Moment hierarchy for the spin-1 Heisenberg model on the triangle-decorated Shastry–Sutherland lattice, J = (1, 1, 1, 1, 1)

Spins 1 sit on the infinite Shastry–Sutherland lattice with an extra site joined to both ends of every bond. Its 2D cell has 14 sites (A1 to A4, B1 to B8, C1, C2), and A2(0,1) is A2 shifted by (0,1) cells. Each cell's 30 bonds form five symmetry classes:
class 1, J₁ = 1: A1–A2, A1–A2(0,1), A1–A3, A1–A3(−1,0), A2–A4, A2–A4(−1,0), A3–A4, A3–A4(0,1) (original bonds, making a connected net)
class 2, J₂ = 1: A1–B2, A1–B3, A2–B1, A2–B5, A3–B7, A3–B8, A4–B4(1,0), A4–B6 (making three-site paths)
class 3, J₃ = 1: A1–B5, A1–B8, A2–B3(0,−1), A2–B4, A3–B2(1,0), A3–B6(0,1), A4–B1, A4–B7 (making three-site paths)
class 4, J₄ = 1: A1–A4(−1,1), A2–A3 (original bonds, making dimers)
class 5, J₅ = 1: A1–C2, A2–C1, A3–C1, A4–C2(1,−1) (making three-site paths)
H = Σ J Sᵢ·Sⱼ counts each bond once, with ħ = 1. Bound the ground-state energy per site, e.

Bounds and proved ranges are rounded outwards (lower ends down, upper ends up). Gaps and percentages come from the printed numbers.

Let c₁, c₂, c₃, c₄, c₅ be the means of ⟨S·S⟩ over each class. Then e = (4/7)c₁ + (4/7)c₂ + (4/7)c₃ + (1/7)c₄ + (2/7)c₅. Adding angular momenta shows c₄ + 2c₅ ≥ −3 on a triangle (A1, C2, A4(−1,1)) and c₁ + c₂ + c₃ ≥ −3 on a triangle (A1, A2, B5). Multiplying by 1/7 and 4/7 and summing gives e ≥ −2.1429.

Any state bounds e from above. These repeat a unit along the given cell vectors, perhaps with commuting or disjoint gates on top, so that interval arithmetic can evaluate them on the infinite lattice.
optimized unit | repeated by | e ≤
28 unentangled spins | (1,0) (0,2) | −1.0650
14 spins with 30 commuting gates exp(−iθSᶻSᶻ), one a bond, in local axes | (1,0) (0,1) | −1.2357
two 10-site and eight 1-site clusters | (1,1) (1,−1) | −1.1780
one 10-site and four 1-site clusters joined by three 3-site gates | (1,0) (0,1) | −1.2430

The matrix ⟨P†Q⟩ over any list of operators is positive semidefinite in every state. A ground state averaged over symmetries keeps its energy, so entries can be equated under translations and 8 point operations, and many vanish or coincide by spin symmetries and time reversal. Optimizing over the remaining entries, or moments, is a semidefinite program, whose dual certificate is verified in interval arithmetic. Lists are centred on A1, B1 and C1, with 1 included, and reach is the sum of an operator's sites' distances from the centre, in bonds. For example, with A1, A2, B2 as sites 0 to 2, the matrix's real part, summed over components, includes
P \ Q | S₀ | S₁ | S₂ | iS₀×S₁ | iS₀×S₂
S₀ | 2 | c₁ | c₂ | −c₁ | −c₂
S₁ | c₁ | 2 | ⟨S₁·S₂⟩ | c₁ | 0
S₂ | c₂ | ⟨S₁·S₂⟩ | 2 | 0 | c₂
iS₀×S₁ | −c₁ | c₁ | 0 | 4 − c₁ − ⟨(S₀·S₁)²⟩ | 2⟨S₁·S₂⟩ − Re⟨(S₀·S₁)(S₀·S₂)⟩
iS₀×S₂ | −c₂ | 0 | c₂ | 2⟨S₁·S₂⟩ − Re⟨(S₀·S₁)(S₀·S₂)⟩ | 4 − c₂ − ⟨(S₀·S₂)²⟩

rung | operators added (how many at each centre) | moments | e ≥ | relative gap to −1.2430 | uncertified c₁, c₂, c₃, c₄, c₅ | seconds
1 | Sᵢ to reach 1 (11+3+3) | 24 | −2.1429 | 72% | −1.00, −1.00, −1.00, −1.00, −1.00 | <0.1
2 | Sᵢ to reach 3 (87+53+49) | 284 | −2.1429 | 72% | −1.00, −1.00, −1.00, −1.00, −1.00 | 0.2
3 | Sᵢ·Sⱼ on bonds to reach 4 (75+32+29) | 742 | −2.1429 | 72% | −1.00, −1.00, −1.00, −1.00, −1.00 | 0.6
4 | Sᵢ×Sⱼ on bonds to reach 3 (52+19+19) | 1277 | −1.5069 | 21% | −0.29, −0.91, −0.91, −0.23, −0.94 | 2
5 | rank-2 SᵢSⱼ on bonds to reach 3 (52+19+19) | 1277 | −1.5069 | 21% | −0.29, −0.91, −0.91, −0.23, −0.94 | 3
6 | Sᵢ to reach 5 (237+181+173); Sᵢ·Sⱼ on bonds to reach 6 (174+104+95); Sᵢ×Sⱼ on bonds to reach 6 (174+104+95); rank-2 SᵢSⱼ on bonds to reach 6 (174+104+95) | 4186 | −1.5064 | 21% | −0.28, −0.91, −0.92, −0.22, −0.94 | 76
Rank 2 is the symmetric traceless part of the tensor product.

Starting from rung 5's −1.5069, each group of operators is either dropped or extended by one shell, and the extensions' gains were used to choose rung 6:
operators | e ≥ if dropped | next reach (how many) | moments | e ≥ if extended
Sᵢ | −2.0731 | 4 (153+108+101) | 1512 | −1.5064
Sᵢ·Sⱼ on bonds | −1.7973 | 5 (139+76+69) | 1705 | −1.5068
Sᵢ×Sⱼ on bonds | −2.1429 | 4 (75+32+29) | 1585 | −1.5066
rank-2 SᵢSⱼ on bonds | −1.5069 | 4 (75+32+29) | 1585 | −1.5068
Dropping Sᵢ×Sⱼ on bonds costs most, 0.636 or 241% of that rung's gap. Of the extensions that were run, that of Sᵢ gains most, 0.0005 or 0.19% of that rung's gap.

Rung 6 raises the −2.1429 worked out above to −1.5064, with a separate certificate that isn't printed. So −1.5064 ≤ e ≤ −1.2430, which is 0.1780 to 0.4414 below the unentangled state's −1.0650. Minimizing and maximizing a mean under rung 5 and e ≤ −1.2430 bounds it too.
symmetry-averaged mean | rung 6, uncertified | best trial state | proved range
c₁ | −0.280 | −0.286 | −1.053 to 0.766
c₂ | −0.914 | −0.746 | −1.529 to 0.370
c₃ | −0.915 | −0.725 | not run
c₄ | −0.225 | −0.307 | not run
c₅ | −0.941 | −0.686 | −1.501 to 0.322
S·S on A1–C1 (2 steps) | 0.397 | not run | ≥ −1.590
S·S on A1–B4(0,1) (2 steps) | 0.368 | not run | ≥ −1.263
S·S on A1–B1(−1,0) (3 steps) | −0.336 | not run | ≥ −1.677
S·S on A1–C2(1,0) (3 steps) | −0.328 | not run | not run
S·S on A1–B2(1,−1) (4 steps) | −0.077 | not run | not run

At other values of J₄, rung 5 and a state with commuting gates, its repeating unit and angles chosen afresh for each row, give these bounds, beside some of the rung's uncertified means:
J₄ | e ≥ | e ≤ | relative gap | c₄ | S·S on A1–C1
0.25 | −1.5341 | −1.2964 | 18% | 0.66 | 0.27
0.5 | −1.5141 | −1.2669 | 20% | 0.44 | 0.27
0.75 | −1.5042 | −1.2313 | 22% | 0.10 | 0.31
1.25 | −1.5194 | −1.2502 | 22% | −0.47 | 0.51
1.5 | −1.5396 | −1.2747 | 21% | −0.66 | 0.61
2 | −1.5978 | −1.3439 | 19% | −0.95 | 0.73